Moment hierarchy for the spin-1/2 Heisenberg model on the Shastry–Sutherland lattice, J = (1, 0.8)

Spins 1/2 sit on the infinite Shastry–Sutherland lattice (a square lattice with orthogonal diagonal dimers, equivalent to the tiling 3².4.3.4). Its 2D cell has four sites (A1 to A4), and A2(−1,0) is A2 shifted by (−1,0) cells. Each cell's ten bonds form two symmetry classes:
class 1, J₁ = 1: A1–A2, A1–A2(−1,0), A1–A3, A1–A3(0,1), A2–A4, A2–A4(0,1), A3–A4, A3–A4(−1,0) (making a connected net)
class 2, J₂ = 0.8: A1–A4(−1,1), A2–A3 (making dimers)
H = Σ J Sᵢ·Sⱼ counts each bond once, with ħ = 1. Bound the ground-state energy per site, e.

Bounds and proved ranges are rounded outwards (lower ends down, upper ends up), and a tiny safety margin can shift even round values. Gaps and percentages come from the printed numbers.

Let c₁, c₂ be the means of ⟨S·S⟩ over each class. Then e = 2c₁ + 0.4 c₂. Squares give a first bound. Their four-spin terms cancel by S×S = iS, and an unbonded pair is given its extreme S·S.
Let S be A1's spin, and L₁ the sum over A2, A2(−1,0), A3, A3(0,1) and L₂ the spin of A4(−1,1). For U = −2.9 S − 0.5 L₁ − 0.3 L₂ + iS×(L₁ + 0.6 L₂) and V = 1.4 + S·(L₁ + 0.6 L₂),
  0 ≤ U†·U + V² = 8.2675 + 9.5 S·L₁ + 6.18 S·L₂ + L₁² + 1.2 L₁·L₂ + 0.36 L₂².
On average S·L₁ = 4c₁, S·L₂ = c₂, L₁² ≤ 5.5 + 2c₂, L₁·L₂ ≤ 0.5 + 2c₁ and L₂² = 0.75, so 40.4 c₁ + 8.18 c₂ ≥ −14.6375.
Multiplying by 0.0495 gives e ≥ −0.72456 + R, with the remainder R = 0.0002 c₁ − 0.00491 c₂. Since c₁ ≥ −3/4 and c₂ ≤ 1/4, R ≥ −0.00138. So e ≥ −0.7260.

Any state bounds e from above. These repeat a unit along the given cell vectors, perhaps with commuting or disjoint gates on top, so that interval arithmetic can evaluate them on the infinite lattice.
optimized unit | repeated by | e ≤
four unentangled spins | (1,0) (0,1) | −0.4 + 10⁻⁶
four spins with 10 commuting gates exp(−iθSᶻSᶻ), one a bond, in local axes | (1,0) (0,1) | −0.5544
one 16-site cluster | (2,0) (0,2) | −0.5470
one 16-site cluster joined by three 4-site gates | (2,0) (0,2) | −0.5845

The matrix ⟨P†Q⟩ over any list of operators is positive semidefinite in every state. A ground state averaged over symmetries keeps its energy, so entries can be equated under translations and 8 point operations, and many vanish or coincide by spin symmetries and time reversal. Optimizing over the remaining entries, or moments, is a semidefinite program, whose dual certificate is verified in interval arithmetic. The list is centred on A1, with 1 included, and reach is the sum of an operator's sites' distances from the centre, in bonds. For example, with A1, A2, A4(−1,1) as sites 0 to 2, the matrix's real part, summed over components, includes
P \ Q | S₀ | S₁ | S₂ | iS₀×S₁ | iS₀×S₂
S₀ | 3/4 | c₁ | c₂ | −c₁ | −c₂
S₁ | c₁ | 3/4 | ⟨S₁·S₂⟩ | c₁ | 0
S₂ | c₂ | ⟨S₁·S₂⟩ | 3/4 | 0 | c₂
iS₀×S₁ | −c₁ | c₁ | 0 | 3/8 − (1/2)c₁ | (1/2)⟨S₁·S₂⟩
iS₀×S₂ | −c₂ | 0 | c₂ | (1/2)⟨S₁·S₂⟩ | 3/8 − (1/2)c₂

rung | operators added (how many) | moments | e ≥ | relative gap to −0.5845 | uncertified c₁, c₂ | seconds
1 | Sᵢ to reach 1 (6) | 6 | −1.2001 | 105% | −0.75, 0.75 | <0.1
2 | Sᵢ to reach 4 (54) | 65 | −1.2001 | 105% | −0.75, 0.75 | <0.1
3 | Sᵢ·Sⱼ on bonds to reach 4 (31) | 127 | −0.8176 | 40% | −0.44, 0.15 | <0.1
4 | Sᵢ×Sⱼ on bonds to reach 6 (66) | 429 | −0.6331 | 8.3% | −0.34, 0.14 | 0.3
5 | rank-2 SᵢSⱼ on bonds to reach 4 (31) | 429 | −0.6331 | 8.3% | −0.34, 0.14 | 0.3
6 | products of spins two steps apart to reach 2 (54) | 979 | −0.6265 | 7.2% | −0.34, 0.13 | 0.9
7 | three-spin products to reach 2 (40) | 1339 | −0.6186 | 5.8% | −0.34, 0.16 | 2
8 | Sᵢ×Sⱼ on bonds to reach 10 (177); products of spins two steps apart to reach 3 (108); three-spin products to reach 5 (252) | 6967 | −0.6117 | 4.7% | −0.34, 0.16 | 130
Rank 2 is the symmetric traceless part of the tensor product, and pairs two steps apart get all three products. Three-spin products live on connected triples, as Sᵢ(Sⱼ·Sₖ) and Sᵢ·(Sⱼ×Sₖ). The levels of a four-arm star require 4c₁ ≥ −1.5, but rungs 1, 2 and 3 have −3.00, −3.00 and −1.76. Rung 4 has −1.36.

Starting from rung 7's −0.6186, each group of operators is either dropped or extended by one shell, and the extensions' gains were used to choose rung 8:
operators | e ≥ if dropped | next reach (how many) | moments | e ≥ if extended
Sᵢ | −0.6322 | 5 (81) | 1700 | −0.6183
Sᵢ·Sⱼ on bonds | −0.6186 | 5 (54) | 1478 | −0.6186
Sᵢ×Sⱼ on bonds | −0.6328 | 7 (99) | 1725 | −0.6170
rank-2 SᵢSⱼ on bonds | −0.6186 | 5 (54) | 1478 | −0.6186
products of spins two steps apart | −0.6216 | 3 (108) | 1672 | −0.6177
three-spin products | −0.6265 | 3 (100) | 1567 | −0.6158
Dropping Sᵢ×Sⱼ on bonds costs most, 0.0142 or 42% of that rung's gap. Of the extensions that were run, that of three-spin products gains most, 0.0028 or 8.2% of that rung's gap. Adding Sᵢ·Sⱼ on bonds gained 0.3825 at first, but none of that is lost by dropping them now.

Rung 8 raises the −0.7260 worked out above to −0.6117, with a separate certificate that isn't printed. So −0.6117 ≤ e ≤ −0.5845, which is 0.1845 to 0.2117 below the unentangled state's −0.4. Diagonalizing 20 sites with periods (2,−1) (1,2) gives an uncertified −0.6082. Minimizing and maximizing a mean under rung 7 and e ≤ −0.5845 bounds it too.
symmetry-averaged mean | rung 8, uncertified | best trial state | proved range
c₁ | −0.338 | −0.329 | −0.347 to −0.281
c₂ | 0.159 | 0.183 | −0.055 to 0.234
S·S on A1–A4(−1,0) (2 steps) | 0.182 | not run | 0.062 to 0.235
S·S on A1–A4 (2 steps) | 0.196 | not run | 0.071 to 0.245
S·S on A1–A2(0,−1) (3 steps) | −0.147 | not run | −0.268 to 0.042
S·S on A1–A1(1,1) (3 steps) | 0.115 | not run | ≥ −0.187
S·S on A1–A4(1,1) (4 steps) | 0.121 | not run | not run

At other values of J₂, rung 7 and a state with commuting gates, its repeating unit and angles chosen afresh for each row, give these bounds, beside the rung's uncertified means:
J₂ | e ≥ | e ≤ | relative gap | c₁ | c₂ | S·S on A1–A4(−1,0)
0.2 | −0.6733 | −0.6179 | 9.0% | −0.35 | 0.20 | 0.20
0.4 | −0.6540 | −0.5966 | 9.6% | −0.35 | 0.19 | 0.20
0.6 | −0.6355 | −0.5754 | 10% | −0.34 | 0.18 | 0.19
1 | −0.6051 | −0.5336 | 13% | −0.33 | 0.10 | 0.16
1.2 | −0.5987 | −0.5080 | 18% | −0.31 | 0.02 | 0.13
1.6 | −0.6175 | −0.5999 | 2.9% | −0.20 | −0.28 | 0.04